Quantum Max Cut on a polyhedron of 4 triangles, 2 quadrilaterals and 4 pentagons

On 12 qubits, hᵢⱼ = (1 − SWAPᵢⱼ)/2 projects on a singlet. Bound the top eigenvalue λ of Σ hᵢⱼ over the 20 edges 1–2, 1–7, 1–8, 2–3, 2–5, 3–4, 3–9, 4–5, 4–11, 5–6, 6–7, 6–12, 7–8, 7–12, 8–9, 8–10, 9–10, 10–11, 10–12, 11–12.

Bounds are rounded outwards (lower ones down, upper ones up). Percentages come from the printed bounds, and the share of λ that the matching achieves is rounded down.

Any state's score bounds λ from below. A maximum cut, {1,3,5,8,11,12} | {2,4,6,7,9,10}, misses 1–8, 6–7, 9–10, 11–12, and scores 16/2 as a product state. Singlets on the matching 1–7, 2–5, 3–9, 4–11, 6–12, 8–10 leave 1/4 on the other edges, and score 6 + 14/4 = 9.5.

From above, a star of d edges has Σh ≤ (d+1)/2, so the positive parts of 2⟨h⟩ − 1 form a fractional matching. Its dual, yᵢ + yⱼ ≥ 1 with y = 1/2 on every vertex, gives λ ≤ (20 + 6)/2 = 13.

Squares of Hermitian operators are nonnegative, and expand by h² = h and {hᵢⱼ, hᵢₖ} = (hᵢⱼ + hᵢₖ − hⱼₖ)/2. Images are under the 8 symmetries generated by (3 5)(6 9)(7 8)(10 12) and (1 6)(2 5)(3 4)(8 12)(9 11).
  (9 − 7h₁,₂ − 3(h₂,₃ + h₂,₅))² = 81 − 56h₁,₂ − 30(h₂,₃ + h₂,₅) − 10.5(h₁,₃ + h₁,₅) − 4.5h₃,₅, weight 1, 4 images
  (3 − 2(h₁,₇ + h₁,₈ + h₇,₈))² = 9 − 6(h₁,₇ + h₁,₈ + h₇,₈), weight 10, 4 images
The weighted sum is ≥ 0, with constant 4×81 + 4×10×9 = 684. Dropping non-edges, each coefficient of −h should reach 60:
  1–2, 3–9, 4–11, 5–6: 56, short by 4 each
  8 edges like 1–7: 10×6 = 60
  2–3, 2–5, 3–4, 4–5: 2×30 = 60
  7–8, 7–12, 8–10, 10–12: 10×6 = 60
Since h ≤ 1, λ ≤ (684 + 16)/60 < 11.6667.

Diagonalization certifies 10.7139 ≤ λ ≤ 10.7140. Measured from the lower end, the stars are 21% off and these squares 8.9%. At level k of a hierarchy, a semidefinite program finds the best sum of squares of degree-k polynomials in Paulis or swaps:
  Pauli level 1 (13 moments): λ ≤ 14.1472, 32% off
  swap level 1 (225 moments): λ ≤ 11.1881, 4.4% off
  Pauli level 2 (225 moments, 0.2 s): λ ≤ 10.9163, 1.9% off
  swap level 1 plus products of two edges (1045 moments, 2 s): λ ≤ 10.7154, 0.014% off

Uncertified ⟨h⟩ at swap level 1 (in brackets, the top eigenstate), for one edge of each symmetry class: 0.74 (0.79) on 1–2, 0.46 (0.36) on 1–7, 0.57 (0.53) on 2–3, 0.56 (0.64) on 7–8.

Total spin 6 scores 0. For each lower total spin S, the top eigenvalue, and its bound from swap level 1 with ⟨hS²⟩ = S(S+1)⟨h⟩ imposed:
  S = 5, irrep [11,1], dimension 12 − 1 = 11: 3; bound 3.124
  S = 4, irrep [10,2], dimension 66 − 12 = 54: 5.660; bound 5.972
  S = 3, irrep [9,3], dimension 220 − 66 = 154: 7.800; bound 8.243
  S = 2, irrep [8,4], dimension 495 − 220 = 275: 9.513; bound 9.846
  S = 1, irrep [7,5], dimension 792 − 495 = 297: 10.219; bound 10.864
  S = 0, irrep [6,6], dimension 924 − 792 = 132: 10.714; bound 11.170
Only S = 0 and 1 have bounds reaching λ.

By the printed squares alone, the matching achieves 9.5/11.6667 ≥ 81.4% of λ.